Lattice gas on the Shastry–Sutherland lattice, with a hard core, V₆, V₇ and V₈

The infinite Shastry–Sutherland lattice has sites (1,−2), (−2,−1), (2,1), (−1,2), repeated with periods (6,0) and (0,6), with metric R² = x² + y². Each site has an occupation n = 0 or 1, and H = Σ V nᵢnⱼ, counting each pair once, with couplings labelled by symmetry class. No two particles may form a pair of class 1, 2, 3, 4 or 5.

class | R² | example | pairs per site
1 | 8 | (4,−1) to (2,1) | 1/2
2 | 10 | (2,1) to (−1,2) | 2
3 | 20 | (−2,−1) to (2,1) | 1
4 | 32 | (1,−2) to (5,2) | 1/2
5 | 34 | (1,−2) to (−4,1) | 2
6 | 36 | (−4,1) to (2,1) | 2
7 | 58 | (−5,−2) to (2,1) | 2
8 | 68 | (4,−1) to (−4,1) | 1

Bound the least energy per site E₀ at each density θ from 0 to close packing, for (V₆, V₇, V₈) = (5, −1, 2), (6, 1, 2), (12, 7, 4), (10, 4, −7), (10, −3, 3), (4, 3, −3) and (10, −6, −3).

With spatial averages θ = ⟨n⟩ and P = ⟨nᵢnⱼ⟩, the energy per site is E = 2V₆P₆ + 2V₇P₇ + V₈P₈. An inequality that holds in every state of a small cluster can be averaged over all the cluster's symmetry images. That makes it a linear constraint on these moments in any configuration, periodic or not. Below, a, b, c, … are the values on a cluster's sites, in order, and brackets give the classes of their pairs. Coexisting domains of two structures attain the chord between their points (θ, E). Kanamori's method proves a chord to be E₀ by writing E minus the chord as a sum of nonnegative terms.

For (5, −1, 2), E = 10P₆ − 2P₇ + 2P₈. A search of periodic cells suggests these structures, with moments (θ, P₆, P₇, P₈):
I: the empty lattice; (0, 0, 0, 0); E = 0
II: particles only at (−5,−2), (2,1), (10,5), (−1,8), with periods (18,0), (0,18) (36-site cell); (1/9, 0, 1/18, 0); E = −1/9
III: particles only at (4,−13), (2,1), (1,10), with periods (6,6), (18,−18) (24-site cell); (1/8, 0, 1/24, 0); E = −1/12
IV: particles only where 4x + y ≡ 0, 5 mod 15 (20-site cell); (3/20, 0, 1/20, 1/10); E = 1/10
V: particles only where y ≡ 1, 8 mod 15 (20-site cell); (1/5, 1/10, 1/10, 1/10); E = 1
VI: particles only where x + y ≡ 1 mod 3 (4-site cell); (1/4, 1/4, 0, 0); E = 5/2

On the triangle a (1,−2), b (5,2), c (−2,5) [ab excluded; ac, bc in class 7], the integer N = a+b−c has ⟨N⟩ = θ and ⟨N²⟩ = 3θ − 4P₇, so N(N−1) ≥ 0 gives L₁ = θ − 2P₇ ≥ 0.
Chord I–II is exact, as E + θ = L₁ + 10P₆ + 2P₈ ≥ 0.
On the 10-site cluster a (−1,−4), b (1,−2), c (−2,−1), d (4,−1), e (−4,1), f (2,1), g (−1,2), k (5,2), l (1,4), m (−2,5), add these lines, whose means follow the arrows:
  m − (a + b + c + d + e + f + g + l) → −7θ
  ag + bl + cd + cm + ef → 5P₆
  −bm − 2km → −3P₇
  al + de → 2P₈
  ak − dm → 0, in a further class 9′, with R² = 72
Over 30 allowed states the least sum is −1, so L₂ = 1 − 7θ + 5P₆ − 3P₇ + 2P₈ ≥ 0.
Chord II–III is not proved: E − (2θ − 6/17) = (8/17)L₁ + (6/17)L₂ + (140/17)P₆ + (22/17)P₈ ≥ 0 falls 1/51 short, at moments (2/17, 0, 1/17, 0) for which no structure was found.
On a (−1,−4), b (1,−2), c (−2,−1), d (4,−1), e (−4,1), f (2,1), g (−1,2), k (1,4) [ab, ac, ad, ae, af, bc, bd, be, bf, bg, ce, cf, cg, ck, df, dg, dk, eg, ek, fg, fk, gk excluded; ag, bk, cd, ef in 6; ak, de in 8], N = a+b+c+d+e+f+g+k has ⟨N⟩ = 8θ and ⟨N²⟩ = 8θ + 8P₆ + 4P₈, so (N−1)(N−2) ≥ 0 gives L₃ = 1 − 8θ + 4P₆ + 2P₈ ≥ 0.
Chord III–IV is exact, as E − ((22/3)θ − 1) = (2/3)L₂ + (1/3)L₃ + (16/3)P₆ ≥ 0.
On a (1,−2), b (−2,−1), c (4,−1), d (2,1), e (−1,2), f (5,2), g (1,4) [ab, ac, ad, ae, af, bd, be, bg, cd, ce, cf, cg, de, df, dg, eg, fg excluded; ag, bc, ef in 6; bf in 7], N = a+b+c+d+e+f+g has ⟨N⟩ = 7θ and ⟨N²⟩ = 7θ + 6P₆ + 2P₇, so (N−1)(N−2) ≥ 0 gives L₄ = 1 − 7θ + 3P₆ + P₇ ≥ 0.
On a (5,−4), b (1,−2), c (7,−2), d (−2,−1), e (4,−1), f (2,1), g (−1,2), k (5,2), l (1,4), m (4,5), add:
  −(b + e + f + g + k + l) → −6θ
  ak + bc + bl + gk → 4P₆
  −(ad + cm) → −2P₇
Over 35 allowed states the least sum is −1, so L₅ = 1 − 6θ + 4P₆ − 2P₇ ≥ 0.
Chord IV–V is exact, as E − (18θ − 13/5) = L₃ + (2/5)L₄ + (6/5)L₅ ≥ 0.
On (1,−2), (2,1), (8,1) [ab excluded; bc in 6; ac in 7], (a+b−c)(a+b−c−1) ≥ 0 gives L₆ = θ − P₆ − P₇ ≥ 0.
Chord V–VI is exact, as E − (30θ − 5) = L₃ + 4L₄ + 6L₆ ≥ 0.
Also 1/4 − θ = (1/4)L₄ + (3/4)L₆ + (1/2)P₇, so VI is close-packed.

So at chemical potential μ the ground state has θ = 3/20 for 22/3 < μ < 18 and θ = 1/5 for 18 < μ < 30. This leaves out the structures next to an unproved chord. A linear program at fixed θ also bounds E₀, starting from the range that the one-site moment leaves each term alone (Fréchet's inequalities). The table gives its bound at the θ of II, III, IV, V and VI as larger clusters are admitted, and the worst gap there, relative to |E| = 5/2 of VI.

θ | 1/9 | 1/8 | 3/20 | 1/5 | 1/4 | gap
each term alone (Fréchet) | −2/9 | −1/4 | −3/10 | −2/5 | −1/2 | 120%
plus L on ≤ 3 sites | −1/9 | −1/8 | −3/20 | −1/5 | −1/4 | 110%
plus L on ≤ 7 sites | −1/9 | −1/8 | −3/20 | 4/5 | 5/2 | 10%
plus L on ≤ 8 sites | −1/9 | −1/8 | 1/20 | 1 | 5/2 | 2.0%
plus L on ≤ 10 sites | −1/9 | −1/12 | 1/10 | 1 | 5/2 | 0

For (6, 1, 2), E = 12P₆ + 2P₇ + 2P₈. The candidates are:
I: θ = 0, E = 0
VII: particles only where x − y ≡ 1 mod 12 (8-site cell); (1/8, 0, 0, 0); E = 0
IV: θ = 3/20, E = 3/10
V: θ = 1/5, E = 8/5
VI: θ = 1/4, E = 3

Chord I–VII is exact, as E = 12P₆ + 2P₇ + 2P₈ ≥ 0.
On the sites of L₂, add:
  −(b + c + d + e + f + g + k + l) → −8θ
  bl + cd + ef + gk → 4P₆
  ck + km → 2P₇
  de → P₈
  ek − am → 0, in a further class 11, with R² = 82
Over 30 allowed states the least sum is −1, so L₇ = 1 − 8θ + 4P₆ + 2P₇ + P₈ ≥ 0.
Chord VII–IV is exact, as E − (12θ − 3/2) = (1/2)L₃ + L₇ + 6P₆ ≥ 0.
Chord IV–V is exact, as E − (26θ − 18/5) = (1/5)L₂ + (4/5)L₃ + (13/5)L₄ ≥ 0.
Chord V–VI is exact, as E − (28θ − 4) = L₃ + 3L₄ + L₆ ≥ 0.
So θ = 1/8 for 0 < μ < 12, θ = 3/20 for 12 < μ < 26 and θ = 1/5 for 26 < μ < 28. At θ = 1/4 the linear program's bound, with Fréchet's inequalities always kept, drops from 3 to 5/2 without L₄ and 35/12 without L₆. No other single L matters there.

For (12, 7, 4), E = 24P₆ + 14P₇ + 4P₈. The candidates are:
I: θ = 0, E = 0
VII: θ = 1/8, E = 0
IV: θ = 3/20, E = 11/10
VI: θ = 1/4, E = 6

Chord I–VII is exact, as E = 24P₆ + 14P₇ + 4P₈ ≥ 0.
On a (1,−2), b (−2,−1), c (−4,1), d (2,1), e (−1,2), f (5,2), g (−5,4), k (1,4), l (−2,5), m (4,5), add:
  −(a + b + c + d + e + f + k + l) → −8θ
  ak + bl + cd + ef → 4P₆
  al + am + bf + fl → 4P₇
  cf − gm → 0, in class 11
Over 33 allowed states the least sum is −1, so L₈ = 1 − 8θ + 4P₆ + 4P₇ ≥ 0.
Chord VII–IV is exact, as E − (44θ − 11/2) = 2L₃ + (7/2)L₈ + 2P₆ ≥ 0.
Chord IV–VI is exact, as E − (49θ − 25/4) = 2L₃ + L₄ + (13/4)L₈ ≥ 0.
So θ = 1/8 for 0 < μ < 44 and θ = 3/20 for 44 < μ < 49. At θ = 1/4 the linear program's bound drops from 6 to 35/6 without L₄. No other single L matters there.

For (10, 4, −7), E = 20P₆ + 8P₇ − 7P₈. The candidates are:
I: θ = 0, E = 0
VIII: particles only where x − y ≡ 1, 11 mod 24 (16-site cell); (1/8, 0, 0, 1/8); E = −7/8
IV: θ = 3/20, E = −3/10
V: θ = 1/5, E = 21/10
VI: θ = 1/4, E = 5

On (4,−1), (−4,1) [in class 8], L₉ = ⟨b(1−a)⟩ = θ − P₈ ≥ 0.
Chord I–VIII is exact, as E + 7θ = 7L₉ + 20P₆ + 8P₇ ≥ 0.
On a (1,−2), b (−2,−1), c (4,−1), d (−4,1), e (2,1), f (−1,2), g (5,2), k (1,4), l (−2,5), m (2,7), o (−1,8), add:
  d − (a + b + e + f + k + l) → −5θ
  ak + bc + bl + fg − de → 3P₆
  al → P₇
  −cm − 2cd → −3P₈
  dm − go → 0, in a further class 9, with R² = 72
  bo − dg → 0, in class 11
Over 46 allowed states the least sum is −1, so L₁₀ = 1 − 5θ + 3P₆ + P₇ − 3P₈ ≥ 0.
Chord VIII–IV is exact, as E − (23θ − 15/4) = (17/12)L₈ + (7/3)L₁₀ + (22/3)P₆ ≥ 0.
On a (1,−2), b (−2,−1), c (4,−1), d (−4,1), e (2,1), f (−1,2), g (5,2), k (1,4), l (−2,5), m (4,5), o (2,7), add:
  −(a + d + g + o) − 2(e + f + k + l) → −12θ
  ak + bl + de + eo + fg + lm → 6P₆
  al + gl − (am + bg) → 0, in class 7
  −(cd + co) → −2P₈
  2do − 2bm → 0, in class 9
Over 44 allowed states the least sum is −2, so L₁₁ = 1 − 6θ + 3P₆ − P₈ ≥ 0.
On a (1,−2), b (−2,−1), c (4,−1), d (−4,1), e (2,1), f (−1,2), g (5,2), k (−5,4), l (1,4), m (−2,5), o (4,5), p (2,7), add:
  −(a + b + g + k + o) − 2(e + f + l + m) → −13θ
  al + bm + fg + kl + mo → 5P₆
  am + ek + gm → 3P₇
  −(cd + cp) → −2P₈
  ko − dg → 0, in class 11
Over 58 allowed states the least sum is −2, so L₁₂ = 2 − 13θ + 5P₆ + 3P₇ − 2P₈ ≥ 0.
Chord IV–V is exact, as E − (48θ − 15/2) = (1/2)L₄ + 2L₁₁ + (5/2)L₁₂ ≥ 0.
Chord V–VI is exact, as E − (58θ − 19/2) = (5/2)L₄ + 5L₆ + (7/2)L₁₂ ≥ 0.
So θ = 1/8 for −7 < μ < 23, θ = 3/20 for 23 < μ < 48 and θ = 1/5 for 48 < μ < 58. At θ = 1/4 the linear program's bound drops from 5 to 55/12 without L₆ and 23/6 without L₁₂. No other single L matters there.

For (10, −3, 3), E = 20P₆ − 6P₇ + 3P₈. The candidates are:
I: θ = 0, E = 0
II: θ = 1/9, E = −1/3
IX: particles only at (−7,−10), (4,−7), (−5,−2), (2,1), (10,5), (−1,8), (8,13), (1,16), with periods (18,0), (0,30) (60-site cell); (2/15, 0, 1/15, 1/15); E = −1/5
IV: θ = 3/20, E = 0
V: θ = 1/5, E = 17/10
VI: θ = 1/4, E = 5

Chord I–II is exact, as E + 3θ = 3L₁ + 20P₆ + 3P₈ ≥ 0.
Chord II–IX is not proved: E − (6θ − 18/17) = (24/17)L₁ + (18/17)L₂ + (250/17)P₆ + (15/17)P₈ ≥ 0 falls 1/17 short, at moments (2/17, 0, 1/17, 0) for which no structure was found.
On a (−1,−4), b (5,−4), c (1,−2), d (7,−2), e (−2,−1), f (4,−1), g (−4,1), k (2,1), l (−1,2), m (5,2), o (1,4), p (4,5), add:
  2p + e − (b + c + f + k + l + m + o) → −4θ
  2(bm + cd) + al + co + lm − ef → 6P₆
  −(be + em) − 2(cp + dp) → −6P₇
  −ad → −P₈
  bl + do − 2ep → 0, in class 9
  bo − gp → 0, in a further class 10, with R² = 80
Over 62 allowed states the least sum is −1, so L₁₃ = 1 − 4θ + 6P₆ − 6P₇ − P₈ ≥ 0.
Chord IX–IV is exact, as E − (12θ − 9/5) = (8/5)L₂ + (1/5)L₁₃ + (54/5)P₆ ≥ 0.
Chord IV–V is exact, as E − (34θ − 51/10) = (3/2)L₃ + (2/5)L₄ + (16/5)L₅ ≥ 0.
Chord V–VI is exact, as E − (66θ − 23/2) = (3/2)L₃ + 10L₄ + 16L₆ ≥ 0.
So θ = 3/20 for 12 < μ < 34 and θ = 1/5 for 34 < μ < 66. This leaves out the structures next to an unproved chord. At θ = 1/4 the linear program's bound drops from 5 to 11/3 without L₆. No other single L matters there.

For (4, 3, −3), E = 8P₆ + 6P₇ − 3P₈. The candidates are:
I: θ = 0, E = 0
VIII: θ = 1/8, E = −3/8
IV: θ = 3/20, E = 0
VI: θ = 1/4, E = 2

Chord I–VIII is exact, as E + 3θ = 3L₉ + 8P₆ + 6P₇ ≥ 0.
Chord VIII–IV is exact, as E − (15θ − 9/4) = (5/4)L₈ + L₁₀ ≥ 0.
On a (1,−2), b (−2,−1), c (4,−1), d (−4,1), e (2,1), f (−1,2), g (5,2), k (1,4), l (−2,5), add:
  −(a + b + e + f + g + k + l) → −7θ
  ak + bl + fg → 3P₆
  al + bg + gl → 3P₇
  −cd → −P₈
Over 23 allowed states the least sum is −1, so L₁₄ = 1 − 7θ + 3P₆ + 3P₇ − P₈ ≥ 0.
Chord IV–VI is exact, as E − (20θ − 3) = L₁₂ + L₁₄ ≥ 0.
So θ = 1/8 for −3 < μ < 15 and θ = 3/20 for 15 < μ < 20.

For (10, −6, −3), E = 20P₆ − 12P₇ − 3P₈. The candidates are:
I: θ = 0, E = 0
IX: θ = 2/15, E = −1
IV: θ = 3/20, E = −9/10
V: θ = 1/5, E = 1/2
VI: θ = 1/4, E = 5

On a (4,−7), b (2,−5), c (1,−2), d (10,−1), e (2,1), f (8,1), g (−1,2), k (5,2), l (1,4), add:
  b + e + f → 3θ
  cl + gk − (be + ef) → 0, in class 6
  −(bg + bk + cf + fl) → −4P₇
  −(ae + de) → −2P₈
  ad − bf → 0, in class 9
Over 48 allowed states the least sum is 0, so L₁₅ = 3θ − 4P₇ − 2P₈ ≥ 0.
Chord I–IX is exact, as E + (15/2)θ = 3L₁ + (3/2)L₁₅ + 20P₆ ≥ 0.
On a cluster of 15 sites, optimized weights (not listed), checked on all 152 allowed states, give L₁₆ = 1 + 2θ + 14P₆ − 12P₇ − 7P₈ ≥ 0.
Chord IX–IV is exact, as E − (6θ − 9/5) = (16/15)L₂ + (11/15)L₁₆ + (22/5)P₆ ≥ 0.
On the sites of L₁₃, add:
  2p + d − (b + c + f + k + l + m + o) → −4θ
  bm + cd + co + lm → 4P₆
  −2(cp + dp) → −4P₇
  −2ad → −2P₈
  bl + do − 2ep → 0, in class 9
  bo + dl − 2gp → 0, in class 10
Over 62 allowed states the least sum is −1, so L₁₇ = 1 − 4θ + 4P₆ − 4P₇ − 2P₈ ≥ 0.
Chord IV–V is exact, as E − (28θ − 51/10) = (16/15)L₂ + (22/15)L₄ + (77/30)L₁₇ ≥ 0.
Chord V–VI is exact, as E − (90θ − 35/2) = (29/2)L₄ + 31L₆ + (3/2)L₁₂ ≥ 0.
So θ = 2/15 for −15/2 < μ < 6, θ = 3/20 for 6 < μ < 28 and θ = 1/5 for 28 < μ < 90. At θ = 1/4 the linear program's bound drops from 5 to 29/12 without L₆. No other single L matters there.

The searches whose results were kept took 1 s.